Glauber dynamics of a lattice gas on the diamond lattice

Every site of the diamond lattice (each site has 4 neighbours) has a particle (●) or none (○). A configuration's weight has a factor 1/2 per bond with both ends occupied and 2 per particle. At rate 1 each site is redrawn given the rest. Bound the generator's least nonzero decay rate Δ, for all large periodic systems whose sides are multiples of 6 cells.

All bounds and ranges are rounded outwards (lower limits down, upper ones up). The percentage width comes from the printed bounds.

Dobrushin's bound. A one-site difference between two coupled copies heals at rate 1. It spreads to a neighbour no faster than its influence, the total variation by which it changes that neighbour's law. So Δ ≥ 1 − Σ influence. Throughout, outside neighbours are treated as independent, even if shared or adjacent, which only adds cases. A site's law, as one neighbour (the partner) changes, with one row for each value of its odds:
other neighbours | odds ●:○ without the partner | P(●) if the partner is ●, ○ | influence
●●● | 1:4 | 1/9, 1/5 | 4/45
●●○ | 1:2 | 1/5, 1/3 | 2/15
●○○ | 1:1 | 1/3, 1/2 | 1/6
○○○ | 2:1 | 1/2, 2/3 | 1/6
Here 1 − (4·1/6) gives Δ ≥ 1/3.

Pairs. Minus the generator is a sum H of projectors hₓ = 1 − (conditional average over site x), which commute unless adjacent, so H² ≥ H + Σ{h,h′} over bonds. Also {h,h′} ≥ −c(h + h′), with c the two sites' maximal correlation given the rest. The largest distinct values:
their odds without each other | joint weights | c²
1:1, 1:1 | [[1,2], [2,2]] | 2²/(3·4·3·4) = 1/36
So the largest c equals the largest influence, and this gains nothing on Dobrushin.

The coefficient of h may depend on the other sites, which h leaves alone. An exact check shows {h,h′} + ah + a′h′ ≥ 0 with these a, listed by the site's odds without its partner, for partner ●, ○:
1:4 → 0.16, 0.08; 2:1 → 0.18, 0.16; 1:2 → 0.19, 0.12; 1:1 → 0.2, 0.15
Over its bonds, a site's a add up to 4·0.16 = 0.64 amid ●●●●; 0.08 + 3·0.19 = 0.65 amid ●●●○; 2·0.12 + 2·0.2 = 0.64 amid ●●○○; 0.18 + 3·0.15 = 0.63 amid ●○○○; 4·0.16 = 0.64 amid ○○○○. The largest possible sum is 0.65, so Δ ≥ 0.35.

Clusters. A semidefinite program shares the products in H² among the bonds and the connected sets of k sites, so that each set's Σb{h,h′} + Σah is ≥ 0 for every boundary. Then Δ ≥ 1 − Σa, summed over the sets that contain a site.
k | shapes | boundary cases | Δ ≥ (each a constant) | Δ ≥ (each a depends on the neighbours) | unknowns in the latter | seconds
2 | 1 | 10 | 0.333 | 0.377 | 8 | 0.01
3 | 1 | 40 | 0.333 | 0.385 | 27 | 0.06
4 | 2 | 128 | 0.345 | 0.388 | 50 | 0.6
5 | 3 | 519 | 0.369 | 0.390 | 105 | 20
Without the positive products of non-neighbours, k = 5 gives 0.385.

Upper bound. Δ ≤ ⟨H²⟩/⟨H⟩ for any test function. Take Σεₓuₓ, with u = 1, 0 on ●, ○ and ε alternating in sign. With dₓ = hₓuₓ, the ratio is 1 + 2Σ_bonds Re(ε*ε′)⟨dd′⟩/Σ_sites |ε|²⟨d²⟩. Each average lies between its extremes over all boundary conditions of a surrounding patch:
patch | ⟨d²⟩ | ⟨dd′⟩ | Δ ≤
8 sites (0.01 s) | 0.188 to 0.233 | 0.0264 to 0.0382 | 0.547
10 sites (0.01 s) | 0.19 to 0.232 | 0.0267 to 0.0379 | 0.540
14 sites (0.03 s) | 0.195 to 0.23 | 0.0276 to 0.0373 | 0.520
20 sites (0.5 s) | 0.2 to 0.226 | 0.0288 to 0.036 | 0.491
Per cell, the last is 1 + (−8·0.0288)/(2·0.226). So 0.390 ≤ Δ ≤ 0.491, a width of 21% of the upper bound.